The fourth electron miniband of a nonpolar ZnO/MgZnO superlattice with eight layers in 12 nm

At zero in-plane momentum, an electron's envelope u(z) has H = −(d/dz) p (d/dz) + V, with p = (38.1/m) meV nm² for a relative mass m. These model layers repeat without end:

layer | material | d (nm) | V (meV) | m
1 | Mg0.3Zn0.7O | 1 | 420 | 0.3
2 | ZnO | 2.5 | 0 | 0.24
3 | Mg0.3Zn0.7O | 0.8 | 420 | 0.3
4 | ZnO | 2.5 | 0 | 0.24
5 | Mg0.3Zn0.7O | 0.5 | 420 | 0.3
6 | ZnO | 1.5 | 0 | 0.24
7 | Mg0.3Zn0.7O | 1.2 | 420 | 0.3
8 | ZnO | 2 | 0 | 0.24

Enclose miniband 4 for all Bloch vectors, in meV.

All bounds are rounded outwards (lower ones down, upper ones up). Widths, gaps and percentages come from the printed bounds.

A free (Neumann) cut lets u jump, so it can only lower the levels. A hard (Dirichlet) one forces u = 0, and can only raise them. Neither leaves any dependence on the Bloch vector. Cutting all eight interfaces leaves boxes with levels V + p(jπ/d)², from j = 0 if free and j = 1 if hard. Here p ≈ 127.0, 158.75, 127.0, 158.75, 127.0, 158.75, 127.0, 158.75 and pπ²/d² ≈ 1253, 250.7, 1958, 250.7, 5014, 696.4, 870.4, 391.7. Rounded outwards, the free levels start 0, 0, 0, 0, 250 and the hard ones 251, 251, 392, 697, 1003.

Cutting through the middles of layers 1, 3, 5 and 7 leaves four wells.

between layers | lowest free levels ≥ | lowest hard levels ≤
1 and 3 | 76.6, 316.4 | 134.2, 540.8
3 and 5 | 63.9, 305.0 | 151.6, 610.3
5 and 7 | 117.7, 539.9 | 287.5, 1152.0
7 and 1 | 106.2, 406.3 | 169.9, 683.2

Sorted, these put miniband 4 in [117.7, 287.5] and miniband 5 above 305.0, which proves a gap between them.

Each level is certified by a count. A layer's solution with end values u and w gives ⟨H − E⟩ = a(u² + w²) − 2buw, where q = √(|E − V|/p), a = pq cot qd and b = pq/sin qd (hyperbolic if E < V). Adding these forms gives an exact Schur complement, a cyclic matrix in which neighbouring interfaces couple by −b (the last by +b if u is antiperiodic). So the levels below E number Σ ⌊qd/π⌋, over layers with E > V, plus that matrix's negative pivots (Wittrick–Williams).

By Floquet theory the bottom of miniband 4 is the fourth antiperiodic level. At E = 195.5, with p and q unrounded in the later columns:

layer | E − V | q | qd | a | b
1 | −224.5 | 1.3296 | 1.330 | 194.276 | 96.082
2 | 195.5 | 1.1097 | 2.774 | −457.905 | 490.625
3 | −224.5 | 1.3296 | 1.064 | 214.538 | 132.345
4 | 195.5 | 1.1097 | 2.774 | −457.905 | 490.625
5 | −224.5 | 1.3296 | 0.665 | 290.359 | 236.213
6 | 195.5 | 1.1097 | 1.665 | −16.573 | 176.947
7 | −224.5 | 1.3296 | 1.595 | 183.340 | 71.430
8 | 195.5 | 1.1097 | 2.219 | −133.552 | 221.070

From the interface before layer 1, the diagonal is 60.724, −263.629, −243.367, −243.367, −167.546, 273.786, 166.767, 49.788 and the corner entry 221.070. These rounded entries have pivots 60.7, −416, 336, −296, 647, 188, −0.18, 1495, of the same signs as the exact ones, so the count is 0 + 3 = 3 and the bottom is above 195.5.

The top of miniband 4 is the fourth periodic level. At E = 201.4:

layer | E − V | q | qd | a | b
1 | −218.6 | 1.3120 | 1.312 | 192.675 | 96.754
2 | 201.4 | 1.1263 | 2.816 | −529.408 | 558.789
3 | −218.6 | 1.3120 | 1.050 | 213.167 | 132.958
4 | 201.4 | 1.1263 | 2.816 | −529.408 | 558.789
5 | −218.6 | 1.3120 | 0.656 | 289.429 | 236.658
6 | 201.4 | 1.1263 | 1.690 | −21.330 | 180.076
7 | −218.6 | 1.3120 | 1.574 | 181.559 | 72.122
8 | 201.4 | 1.1263 | 2.253 | −145.158 | 230.311

From the interface before layer 1, the diagonal is 47.517, −336.733, −316.241, −316.241, −239.979, 268.099, 160.229, 36.401 and the corner entry −230.311. These rounded entries have pivots 47.5, −534, 269, −382, 577, 171, −29.3, −19.0, of the same signs as the exact ones, so the count is 0 + 4 = 4 and the top is below 201.4.

Bisecting on the same count gives the levels for each choice of cut:

cut at | bottom ≥ | top ≤ | excess over the last row's width | time
every interface | 0 | 697 | 1.2×10⁴% | –
every barrier | 117.7 | 287.5 | 2838% | 0.6 s
middle of layer 1 only | 195.44 | 202.02 | 14% | 0.1 s on average
middle of layer 2 only | 143 | 351 | 3499% | –
middle of layer 3 only | 189.1 | 207.3 | 215% | –
middle of layer 4 only | 142 | 335 | 3239% | –
middle of layer 5 only | 150.6 | 249.7 | 1615% | –
middle of layer 6 only | 192 | 346 | 2564% | –
middle of layer 7 only | 177.7 | 213.7 | 523% | –
middle of layer 8 only | 145 | 351 | 3464% | –
no cut | 195.56 | 201.34 | – | 0.1 s

The free cut in layer 5 loses about 45 at the bottom. Adding γu² just after it and subtracting γu² just before it changes nothing in the uncut crystal, but makes the bound 179.79 at γ = 130, 195.56 at γ = 250 and 163.10 at γ = 500 meV nm. These γ are chosen from the uncut crystal's edge state, as about half, once and twice its p(du/dz)/u ≈ 250 there.

With no cut, the bottom is also at most 195.57 and the top at least 201.33, so the width lies in [5.76, 5.78]. Miniband 3 ends in [141.03, 141.04], so the gap below lies in [54.52, 54.54]. Miniband 5 starts in [353.43, 353.44], so the gap above lies in [152.09, 152.11].